Charge transfer with three strictly correlated electrons on 10 sites of a Lieb lattice

A finite lattice model has three electrons, at most one per site. The sites are A (0,0), B (1,0), C (2,0), D (3,0), E (4,0), F (5,0), G (3,1), H (5,1), J (2,2), K (3,2):

  A B C D E F
        G   H
      J K

The Coulomb pair energy 60/r is rounded to w = 60, 42, 30, 27, 21, 20, 19, 17, 15, 15, 12, 12 at squared distances r² = 1, 2, 4, 5, 8, 9, 10, 13, 16, 17, 25, 26. For 0 ≤ x ≤ 0.6 the mean occupations are ρ = A 0.7 − x, B 0.2, C 0.2, D 0.2, E 0.5, F 0.4, G x, H 0.6 − x, J x, K 0.2. A plan is a mixture of configurations (lists of occupied sites) with these means, and V(x) is the least mean repulsion of any plan.

The pair energies are
   B  C  D  E  F  G  H  J  K
A 60 30 20 15 12 19 12 21 17
B    60 30 20 15 27 15 27 21
C       60 30 20 42 19 30 27
D          60 30 60 27 27 30
E             60 42 42 21 27
F                27 60 17 21
G                   30 42 60
H                      19 27
J                         60

Lower bounds. For a potential u on the sites, let c be the least of repulsion minus summed u over the 120 configurations. Averaging over a plan gives V(x) ≥ c + Σ u_i ρ_i(x), a line of slope u_G + u_J − u_A − u_H. Each u below is optimal at the stated x, and a configuration that attains c is in brackets.
1. At x = 0, u = (0, 8, 19, 19, 29, 20, 15, 17, 5, 6) has c = 62 − 39 = 23 (ACF) and Σuρ = 43.1 + 3x, so V ≥ 66.1 + 3x.
2. At x = 0.6, u = (0, 12, 28, 40, 29, 10, 52, 9, 29, 32) has c = 67 − 72 = −5 (ADK) and Σuρ = 46.3 + 72x, so V ≥ 41.3 + 72x.
3. Lines 1 and 2 cross at x ≈ 0.36, where u = (0, 11, 27, 38, 47, 29, 40, 28, 18, 21) has c = 76 − 87 = −11 (AEG) and Σuρ = 71.3 + 30x, so V ≥ 60.3 + 30x.
4. Lines 1 and 3 cross at x ≈ 0.21, where u = (0, 9, 23, 31, 40, 26, 29, 25, 14, 16) has c = 59 − 56 = 3 (ADH) and Σuρ = 61.2 + 18x, so V ≥ 64.2 + 18x.
5. Lines 2 and 3 cross at x ≈ 0.45, where u = (0, 11, 27, 38, 47, 29, 50, 28, 28, 31) has c = 76 − 97 = −21 (AEG) and Σuρ = 73.3 + 50x, so V ≥ 52.3 + 50x.
6. Lines 1 and 4 cross at x ≈ 0.13, where u = (0, 8, 22, 30, 40, 27, 26, 24, 12, 14) has c = 62 − 57 = 5 (ADF) and Σuρ = 60 + 14x, so V ≥ 65 + 14x.
7. Lines 3 and 4 cross at x ≈ 0.33, where u = (0, 10, 24, 35, 44, 26, 34, 25, 15, 16) has c = 76 − 78 = −2 (AEG) and Σuρ = 64.4 + 24x, so V ≥ 62.4 + 24x.

Upper bounds. At both ends, and wherever the highest line changes, a plan attains it:
x = 0: 0.4 AEH + 0.1 ACF + 0.1 ADF + 0.1 ADH + 0.1 BEH + 0.1 BFK + 0.1 CFK costs 0.4·69 + 0.1·62 + 0.1·62 + 0.1·59 + 0.1·77 + 0.1·57 + 0.1·68 = 66.1.
Lines 1 and 6, x = 1.1/11 = 0.1: 0.2 AEH + 0.2 BEH + 0.2 CFK + 0.1 ADF + 0.1 ADH + 0.1 AEJ + 0.1 AFG costs 0.2·69 + 0.2·77 + 0.2·68 + 0.1·62 + 0.1·59 + 0.1·57 + 0.1·58 = 66.4.
Lines 6 and 4, x = 0.8/4 = 0.2: 0.2 AFG + 0.2 BEH + 0.1 ADH + 0.1 AEJ + 0.1 AEK + 0.1 CEH + 0.1 CFK + 0.1 DFJ costs 0.2·58 + 0.2·77 + 0.1·59 + 0.1·57 + 0.1·59 + 0.1·91 + 0.1·68 + 0.1·74 = 67.8.
Lines 4 and 7, x = 1.8/6 = 0.3: 0.3 AFG + 0.2 BEK + 0.2 CEH + 0.1 AEJ + 0.1 DFJ + 0.1 DHJ costs 0.3·58 + 0.2·68 + 0.2·91 + 0.1·57 + 0.1·74 + 0.1·73 = 69.6.
Lines 7 and 3, x = 2.1/6 = 0.35: 0.3 AFG + 0.2 BEK + 0.1 CEH + 0.1 CEJ + 0.1 DFJ + 0.1 DHJ + 0.05 AEG + 0.05 EHJ costs 0.3·58 + 0.2·68 + 0.1·91 + 0.1·81 + 0.1·74 + 0.1·73 + 0.05·76 + 0.05·82 = 70.8.
Lines 3 and 5, x = 8/20 = 0.4: 0.2 AFG + 0.1 AEG + 0.1 BEK + 0.1 BFG + 0.1 CEJ + 0.1 CEK + 0.1 DFJ + 0.1 DHJ + 0.1 EHJ costs 0.2·58 + 0.1·76 + 0.1·68 + 0.1·69 + 0.1·81 + 0.1·84 + 0.1·74 + 0.1·73 + 0.1·82 = 72.3.
Lines 5 and 2, x = 11/22 = 0.5: 0.2 AEG + 0.2 FGJ + 0.1 BEK + 0.1 BFG + 0.1 CEJ + 0.1 CEK + 0.1 DFJ + 0.1 DHJ costs 0.2·76 + 0.2·86 + 0.1·68 + 0.1·69 + 0.1·81 + 0.1·84 + 0.1·74 + 0.1·73 = 77.3.
x = 0.6: 0.3 EGJ + 0.2 BFG + 0.1 ADK + 0.1 CEJ + 0.1 CEK + 0.1 DFJ + 0.1 FGJ costs 0.3·105 + 0.2·69 + 0.1·67 + 0.1·81 + 0.1·84 + 0.1·74 + 0.1·86 = 84.5.
Mixing neighbouring plans attains it in between, so V is exact throughout. Its greatest sag below its end-to-end chord is 6.07, and relative to that the largest gap was 64% with 2 lines, 22% with 3, 17% with 4, 4.8% with 5 and 2.5% with 6.

At a kink two potentials are optimal, so their difference stops a combination of counts n from fluctuating:
x | slope | in every optimal plan
0.1 | 3 → 14 | 4n(DEG) + n(K) − 4n(C) − 7n(AB) = −3, and also n(ABC) = 1
0.2 | 14 → 18 | 2n(G) + n(JK) − n(AE) − 2n(F) = −1, and also n(GHJK) = 1
0.3 | 18 → 24 | 5n(G) + 4n(DE) + n(BCJ) = 5, and also n(DEG) = 1
0.35 | 24 → 30 | 3n(G) + 2n(K) − 2n(B) − 3n(A) = 0
0.4 | 30 → 50 | n(GJK) = 1
0.5 | 50 → 72 | n(DG) − n(A) − 19n(E) − 20n(FH) = −19, and also n(EFH) = 1
For any bias b between 50 and 72, V(x) − bx is least at x = 0.5.